Frustrating spins 3/2 on a ring of 6 with one edge capped

All 7 sites have spin s = 3/2. H = Σ J Sᵢ·Sⱼ over 8 bonds:
J = 1 on 1–2, 1–6, 1–7, 2–3, 3–4, 4–5, 5–6
J = x on 2–7
As x rises from 0, bound the first point x* at which the ground state's total spin changes.

Bounds are rounded outwards (lower ones down, upper ones up), and the intercepts and slopes of the states' lines are rounded up. Percentages come from the printed bounds.

Write H = A + xB. For x ≤ 0, Lieb–Mattis applies to the sublattices {1,3,5} and {2,4,6,7}, of spins 3×3/2 = 9/2 and 4×3/2 = 6, so S = 3/2. Let E be the lowest energy with S = 3/2, and F that of the other 10 sectors. Certified diagonalization (0.1 s) gives, at x = 0:
S | multiplets | energy ≥ | slope ⟨B⟩ ≤
1/2 | 210 | −18.060 | 0.386
3/2 | 364 | −19.537 | 2.073
5/2 | 426 | −18.254 | 2.013
7/2 | 400 | −16.361 | 1.997
9/2 | 315 | −13.806 | 2.015
The 6 sectors left out have energy ≥ −10.547.

Split B into solvable pieces:
  S₂·S₇ ≥ −(3/2)×(3/2 + 1) = −3.75
So B ≥ −3.75. By Weyl, F ≥ −18.254 − 3.75x while E's state at x = 0 gives E ≤ −19.536 + 2.073x, so x* ≥ 1.282/5.823 ≥ 0.220.

E and F are concave, so they lie above their chords and below their states' lines ⟨A⟩ + x⟨B⟩. The spin holds while one of E's lines is under F's chords, and has changed once one of F's lines is under E's chords. A coarse scan first finds the spin changed at x = 1, so start there.
x = 1: E ≥ −18.275 with line −17.194 − 1.08x, and F ≥ −18.805 (S = 1/2) with line −17.181 − 1.623x.
  −19.536 + 2.073x minus F's chord is −1.282 at 0 and 1.342 at 1, so x* ≥ 1×1.282/2.624 ≥ 0.48.
  −17.181 − 1.623x minus E's chord is 2.356 at 0 and −0.529 at 1, so x* ≤ 1×2.356/2.885 ≤ 0.82.
x = 0.7: E ≥ −18.279 with line −19.024 + 1.067x, and F ≥ −18.406 (S = 1/2) with line −17.65 − 1.078x.
  −19.024 + 1.067x minus F's chord is −0.77 at 0 and 0.1289 at 0.7, so x* ≥ 0.7×0.77/0.8989 ≥ 0.599.
  −17.65 − 1.078x minus E's chord is 1.887 at 0 and −0.1256 at 0.7, so x* ≤ 0.7×1.887/2.0126 ≤ 0.657.
x = 0.63: E ≥ −18.365 with line −19.226 + 1.369x, and F ≥ −18.334 (S = 1/2) with line −17.715 − 0.981x.
  [0, 0.63] is safe: at worst, at 0.63, −18.363 < −18.334.
  −19.226 + 1.369x minus F's chord is −0.02953 at 0.63 and 0.1383 at 0.7, so x* ≥ 0.63 + 0.07×0.02953/0.16783 ≥ 0.6423.
  −17.715 − 0.981x minus E's chord is 0.03197 at 0.63 and −0.1227 at 0.7, so x* ≤ 0.63 + 0.07×0.03197/0.15467 ≤ 0.6445.
x = 0.645: E ≥ −18.3441 with line −19.1909 + 1.3131x, and F ≥ −18.3483 (S = 1/2) with line −17.7022 − 1.0015x.
  −19.1909 + 1.3131x minus F's chord is −0.029647 at 0.63 and 0.0043495 at 0.645, so x* ≥ 0.63 + 0.015×0.029647/0.0339965 ≥ 0.6430.
  −17.7022 − 1.0015x minus E's chord is 0.031855 at 0.63 and −0.0040675 at 0.645, so x* ≤ 0.63 + 0.015×0.031855/0.0359225 ≤ 0.6434.

So 0.6430 ≤ x* ≤ 0.6434. The width is 0.062% of the lower end, and Weyl's bound reached 34% of that end. To first order in x, S = 1/2 would cross at (−18.06 + 19.537)/(2.073 − 0.386) ≈ 0.876. Classical spins start to cant near 0.545. Further diagonalization finds a ground state with S = 1/2 at x = 0.645, 1, 1.5, 2 and 3; S = 3/2 at x = 5 and 10.